A ground-state bootstrap for a spin-½ chain with XYY, YYX and Z terms

Each site n ∈ ℤ has a spin ½, with Pauli matrices Xₙ, Yₙ, Zₙ, and

H = Σₙ [XₙYₙ₊₁Yₙ₊₂ + YₙYₙ₊₁Xₙ₊₂ + Zₙ].

Without a trial state, bound ⟨YₙYₙ₊₁Xₙ₊₂⟩ and the energy per site, e, in every translation-invariant ground state.

Bounds are rounded outwards (lower ones down, upper ones up). Widths and percentages come from the printed bounds.

A ground state is stationary and no local operator A can lower its energy, so ⟨[H, A]⟩ = 0 and ⟨A†[H, A]⟩ ≥ 0. Here

[H, Xₙ] = 2i(Yₙ − Xₙ₋₂Yₙ₋₁Zₙ − Xₙ₋₁ZₙYₙ₊₁ − Yₙ₋₁ZₙXₙ₊₁ − ZₙYₙ₊₁Xₙ₊₂),
[H, Yₙ] = 2i(−Xₙ + Yₙ₋₂Yₙ₋₁Zₙ + ZₙYₙ₊₁Yₙ₊₂),
[H, Zₙ] = 2i(Xₙ₋₂Yₙ₋₁Xₙ − Yₙ₋₂Yₙ₋₁Yₙ + Xₙ₋₁XₙYₙ₊₁ + Yₙ₋₁XₙXₙ₊₁ + XₙYₙ₊₁Xₙ₊₂ − YₙYₙ₊₁Yₙ₊₂).

A semidefinite program over locally translation-invariant density matrices on four spins gives only ⟨YₙYₙ₊₁Xₙ₊₂⟩ ≤ 0.708. Each line adds one equation, or the real part of one inequality, rescaled and with its strings translated to the origin. It was picked for its gain and brevity, from up to 12 violated ones tried at that step. Its value at the previous optimum and the program's new bound follow.
- A = 3Z₁X₂ − iZ₁Y₂: ⟨10Z₁ + 13X₁Y₂Y₃ + 29Y₁Y₂X₃ + 6X₁Y₂Y₃Z₄ + 6Y₁Y₂X₃Z₄⟩ ≤ −6 (was 21.20), and now ⟨YₙYₙ₊₁Xₙ₊₂⟩ ≤ 0.284.
- A = 2X₁ − 2iY₁ + iY₁Z₂: ⟨5Z₁ − 4Z₁Z₂ + 8X₁X₂X₃ + 14X₁Y₂Y₃ − 4Y₁X₂Y₃ + 16Y₁Y₂X₃ − 4Y₁Y₂X₃Z₄⟩ ≤ −8 (was −1.47), and now ⟨YₙYₙ₊₁Xₙ₊₂⟩ ≤ 0.163.
- A = X₁ − iY₁: ⟨2Z₁ + 3X₁Y₂Y₃ + 3Y₁Y₂X₃⟩ ≤ −2 (was −1.79), and now ⟨YₙYₙ₊₁Xₙ₊₂⟩ ≤ 0.154.
- A = 2Z₁X₂ − iZ₁Y₂: ⟨5Z₁ + 8X₁Y₂Y₃ + 14Y₁Y₂X₃ + 4X₁Y₂Y₃Z₄ + 4Y₁Y₂X₃Z₄⟩ ≤ −4 (was −3.89), and now ⟨YₙYₙ₊₁Xₙ₊₂⟩ ≤ 0.152.

Starting afresh from e ≤ 1.625:
- A = X₁Y₂ + Y₁X₂ − 2iY₁Y₂: ⟨4Z₁ + 2Z₁Z₂ − X₁X₂X₃ + 3X₁Y₂Y₃ + 3Y₁Y₂X₃ + Y₁Y₂X₃Z₄ + Z₁X₂Y₃Y₄⟩ ≤ −2 (was 6.97), and now e ≤ 0.317.
- A = X₁ − 2iY₁ + iY₁Z₂: ⟨2Z₁ − 2Z₁Z₂ + 2X₁X₂X₃ + 4X₁Y₂Y₃ − Y₁X₂Y₃ + 5Y₁Y₂X₃ − 2Y₁Y₂X₃Z₄⟩ ≤ −2 (was 4.92), and now e ≤ −0.304.
- A = 2Y₂ − Z₁Y₂: ⟨5Z₁ − 4Z₁Z₂ + 8X₁Y₂Y₃ + 6Y₁Y₂X₃ − 4Z₁X₂Y₃Y₄⟩ ≤ 0 (was 2.99), and now e ≤ −0.353.
The short conditions tried left ⟨YₙYₙ₊₁Xₙ₊₂⟩ ≥ −0.708 almost or wholly unchanged.

The state may be averaged over complex conjugation and over the Pauli strings that commute with H, which settles many equations. With the remaining ones that fit the window (for single strings A within it), and the inequalities of all A on k adjacent spins, the bounds are as follows. Widths are those of e, relative to the estimate |e| ≈ 1.48323 from the trial state below.

spins | k | equations | ⟨YₙYₙ₊₁Xₙ₊₂⟩ | e | width / |e| | time
3 | 1 | 0 | −1 to 0.379 | −2.237 to −0.542 | 114% | 0.06 s
4 | 2 | 0 | −0.708 to 0.076 | −1.625 to −0.657 | 65% | 0.08 s
5 | 3 | 4 | −0.557 to −0.219 | −1.528 to −0.947 | 39% | 0.3 s
6 | 4 | 22 | −0.502 to −0.341 | −1.528 to −1.089 | 30% | 3 s

A matrix-product state of bond dimension 32 has ⟨YₙYₙ₊₁Xₙ₊₂⟩ = −0.3823 and proves e ≤ −1.48323. On six spins:

conditions | ⟨YₙYₙ₊₁Xₙ₊₂⟩
equations only | −0.555 to 0.555
equations, k = 1 | −0.555 to 0.067
equations, k = 2 | −0.555 to −0.025
equations, k = 3 | −0.555 to −0.233
equations, k = 4 | −0.502 to −0.341
e ≤ −1.48323 only | −0.515 to −0.333
equations, k = 4, e ≤ −1.48323 | −0.446 to −0.377

On six spins positivity alone gives e ≥ −1.528, and commutators add nothing to these digits. Without a trial state, the best bounds are −0.502 ≤ ⟨YₙYₙ₊₁Xₙ₊₂⟩ ≤ −0.341 and −1.528 ≤ e ≤ −1.089. They come from the first table's row for six spins. The programs' certificates are not printed.